Two electrons on a ring with two barriers

Two electrons (ħ = m = 1) move in the continuum on a ring of circumference 16, with −8 ≤ x ≤ 8, in the potential v(x) = χ[−4.25, −3.75] + χ[3.75, 4.25], where χ is 1 on its interval and 0 elsewhere. They have the softened Coulomb repulsion w(r) = 2/√(r² + 1) along the chord r = (16/π)|sin(πΔx/16)|. E is the lowest singlet without flux. What does a flux Φ of half a quantum do?

Bounds, including those on w and one-electron levels, are rounded outwards (lower ones down, upper ones up). Tabulated gaps come from the printed numbers.

The lowest one-electron levels are:
Φ | orbital | free wavenumber | energy to first order in v | certified at least
0 | 1 | 0 | 0 + 0.062 | 0.037
0 | 2, 3 | ±(1/8)π | 0.077 + 0.063 ± 0.062 | 0.077, 0.168
0 | 4, 5 | ±(1/4)π | 0.308 + 0.063 ± 0.061 | 0.309, 0.420
0 | 6, 7 | ±(3/8)π | 0.694 + 0.063 ± 0.059 | 0.697, 0.813
½ | 1, 2 | ±(1/16)π | 0.019 + 0.063 ± 0 | 0.053, 0.053
Dropping w gives E ≥ 2 × 0.037 = 0.074, and w ≥ w(16/π) ≥ 0.385 raises that to 0.459.

A preliminary trial state gives E ≤ 0.54. Bazley's inequality w ≥ P[P(w + c)⁻¹P]⁻¹P − c holds for any projection P and shift c > 0. If P keeps the orbital products with energy under the cutoff 0.54 + c, all others stay at or above 0.54, and a finite matrix gives the bound. For the orbitals (1,1) alone, ⟨w⟩ ≈ 0.768 would become 1/0.7390 − 0.7 ≈ 0.653 at c = 0.7. The cutoff 1.24 keeps 25 singlets and gives 0.538. The best trial state's main configurations in the first eight orbitals have these uncertified weights.
orbitals | energy | in that matrix's lowest state | in the best trial state
(1,1) | 2 × 0.037 = 0.074 | 0.5861 | 0.5861
(2,2) | 2 × 0.077 = 0.154 | 0.3772 | 0.3772
(3,3) | 2 × 0.168 = 0.336 | 0.0294 | 0.0294
(1,5) | 0.037 + 0.420 = 0.457 | 0.0052 | 0.0052
(4,4) | 2 × 0.309 = 0.618 | 0.0017 | 0.0017
(2,6) | 0.077 + 0.697 = 0.774 | 0.0003 | 0.0003
all others | – | 0.0001 | 0.0001

Rayleigh–Ritz gives upper bounds, and gaps are relative to w's effect, 0.464.
c | cutoff | states | lower | upper | gap | time
0.7 | 1.24 | 25 | 0.538003 | 0.538031 | 0.0060% | 90 ms
3 | 3.54 | 74 | 0.5380078 | 0.5380165 | 0.0019% | 0.12 s
10 | 10.54 | 220 | 0.5380078 | 0.5380163 | 0.0018% | 0.24 s
So 0.5380078 ≤ E ≤ 0.5380163. Even without w, the enclosures of the orbital energies would leave a gap of 1.5×10⁻⁵. The trial state has ⟨w⟩ ≈ 0.421 and largest natural occupations 1.183, 0.755, 0.059, 0.003.

The same method encloses the other states.
state | bound without w | main orbitals and weight | lower | upper | minus E
lowest triplet at Φ = 0 | 0.114 | (1,2), 98% | 0.5445114 | 0.5445175 | [0.0064951, 0.0065097]
lowest singlet at Φ = ½ | 0.106 | degenerate | 0.5443607 | 0.5443664 | [0.0063444, 0.0063586]
lowest triplet at Φ = ½ | 0.106 | degenerate | 0.5382045 | 0.5382135 | [0.0001882, 0.0002057]
The flux raises the ground state by between 0.0001882 and 0.0002057. The ground state is a singlet at Φ = 0 and a triplet at Φ = ½.

Other repulsions give:
w | ground state at Φ = 0 | at Φ = ½ | shift
0.2/√(r² + 1) | singlet [0.13946, 0.13948] | triplet [0.15101, 0.15103] | [0.01153, 0.01157]
0.5/√(r² + 1) | singlet [0.21324, 0.21327] | triplet [0.21731, 0.21733] | [0.00404, 0.00409]
1/√(r² + 1) | singlet [0.32459, 0.32461] | triplet [0.32578, 0.32580] | [0.00117, 0.00121]
3/√(r² + 1) | singlet [0.74713, 0.74715] | triplet [0.74718, 0.74720] | [0.00003, 0.00007]